Bounds on the spin states of ions of spin 1/2 and 1 joined by a ligand at 100°

The cluster has five orbitals and seven electrons, with model parameters in eV:
- ion A: orbital d₁ at ε = −4; U = 6
- ligand L: orbitals x and y at ε = −8; U = 4, J = 0.8
- ion B: orbitals d₁ and d₂ at ε = −8; U = 6, J = 1
Each atom has Σ εᵢnᵢ + U Σ nᵢ↑nᵢ↓, plus Kanamori's (U − 5J/2)nᵢnⱼ − 2J Sᵢ·Sⱼ + J(c†ᵢ↑c†ᵢ↓cⱼ↓cⱼ↑ + h.c.) for each pair of its orbitals. The hopping −t Σσ (c†ᵢσ cⱼσ + h.c.) has t = 0.77 for A(d₁)–L(x); t = −0.77 for B(d₁)–L(x); t = 0.64 for A(d₁)–L(y) and B(d₁)–L(y); t = −0.1 for A(d₁)–B(d₁).

E(S) is this finite model's lowest energy with total spin S, measured from −33 eV, the rounded minimum without hopping. Which spin is lowest, and how much of the Hilbert space does a proof need?

Bounds are rounded outwards (lower ones down, upper ones up, after a tiny safety margin that can shift even round values). Differences and percentages come from the printed numbers.

Write n(s) for an atom with n electrons and spin s. The atomic multiplets used below are
- A: 0(0) at 0; 1(1/2) at −4; 2(0) at −2
- L: 2(1) at −14.4; 2(0) at −12.8 and −11.2; 3(1/2) at −16; 4(0) at −16
- B: 1(1/2) at −8; 2(1) at −13; 2(0) at −11; 3(1/2) at −11

Sort the states of spin S into classes by the multiplet on each atom. If a state's parts have lengths xₖ, then ⟨H⟩ ≥ Σ fₖxₖ² − 2Σ τₖₗxₖxₗ, where fₖ is class k's atomic energy and τₖₗ, for l < k, is the norm of the hopping between two classes. So this comparison matrix's lowest eigenvalue bounds E(S) from below. H also conserves the parity of the electron count in each of {A(d₁), L(x), L(y), B(d₁)} and B(d₂), so each parity sector can have its own matrix, and E(S) is at least the least of their bounds. Numerically a lowest state lies in (even, odd) for S = 1/2 and 3/2. There the matrix has 10 classes for S = 1/2 and four classes for S = 3/2.

class | A L B | f | τ to earlier rows, S = 1/2 | τ to earlier rows, S = 3/2 | x² at the bound, S = 3/2 | true weight
1 | 1(1/2) 4(0) 2(1) | 0 | – | – | 0.736 | 0.746
2 | 1(1/2) 3(1/2) 3(1/2) | 2 | 1.00 to 1 | 1.00 to 1 | 0.126 | 0.121
3 | 1(1/2) 4(0) 2(0) | 2 | 1.00 to 2 | no such state | – | –
4 | 2(0) 3(1/2) 2(1) | 2 | 1.00 to 1, 0.100 to 2 | 1.00 to 1, 0.100 to 2 | 0.126 | 0.121
5 | 2(0) 3(1/2) 2(0) | 4 | 0.100 to 2, 1.00 to 3 | no such state | – | –
6 | 2(0) 2(1) 3(1/2) | 5.6 | 1.00 to 2, 0.501 to 4, 0.867 to 5 | 1.00 to 2, 1.00 to 4 | 0.012 | 0.012
7 | 0(0) 4(0) 3(1/2) | 6 | 0.122 to 1, 1.42 to 2, 0.0707 to 3 | no such state | – | –
8 | 2(0) 4(0) 1(1/2) | 7 | 0.122 to 1, 0.0707 to 3, 1.23 to 4, 0.708 to 5 | no such state | – | –
9 | 2(0) 2(0) 3(1/2) | 7.2 | 1.00 to 2, 0.867 to 4, 0.501 to 5 | no such state | – | –
10 | 2(0) 2(0) 3(1/2) | 8.8 | 1.00 to 2, 0.867 to 4, 0.501 to 5 | no such state | – | –

With their entries unrounded, the matrices' lowest eigenvalues are at least −1.1049 and −0.8294. Next, keep all states below a cut in f. Alone they give an upper bound. Keeping their coupling to the rest, whose own block is replaced by floors from its comparison matrix, gives a lower bound. For S = 3/2 the cuts keep 1, 7, 9 and 10 of 10 states. The last row is a verified diagonalization, and the others took 0.2 s in all.

method | E(1/2) | E(3/2)
classes by charge alone | ≥ −1.391 | ≥ −0.845
classes by multiplet | ≥ −1.262 | ≥ −0.845
classes by multiplet and parity | ≥ −1.105 | ≥ −0.830
cut at 1 eV | [−1.105, 0.001] | [−0.830, 0.001]
cut at 3 eV | [−0.799, −0.732] | [−0.807, −0.738]
cut at 6 eV | [−0.793, −0.750] | [−0.807, −0.806]
cut at 10 eV | [−0.793, −0.792] | [−0.807, −0.806]
all states | [−0.7928, −0.7927] | [−0.8068, −0.8067]

For S = 3/2 the multiplet bound in the sector shown misses the last row's upper end by 0.0227 eV, or 2.8% of |E(3/2)|, which measures the gain from hopping. Making the true state's couplings between classes all negative changes nothing, so the slack comes from its parts not attaining the norms and floors. The ground state is a quartet, and the doublet is 13.9 to 14.1 meV higher. Given its upper bound, the rows down to the cut at 3 eV already exclude the other spin shown. Comparing the bounds by multiplet and parity with each other would wrongly favour S = 1/2.

With every hopping scaled, the bound by multiplet and parity and a numerical eigenvector give these brackets.

factor | E(1/2) | E(3/2) | width/|E(3/2)|
0.25 | [−0.0649, −0.0614] | [−0.06219, −0.06156] | 1.0%
0.5 | [−0.269, −0.232] | [−0.2385, −0.2340] | 1.9%
1.5 | [−2.360, −1.516] | [−1.599, −1.549] | 3.2%
2 | [−3.813, −2.326] | [−2.459, −2.379] | 3.4%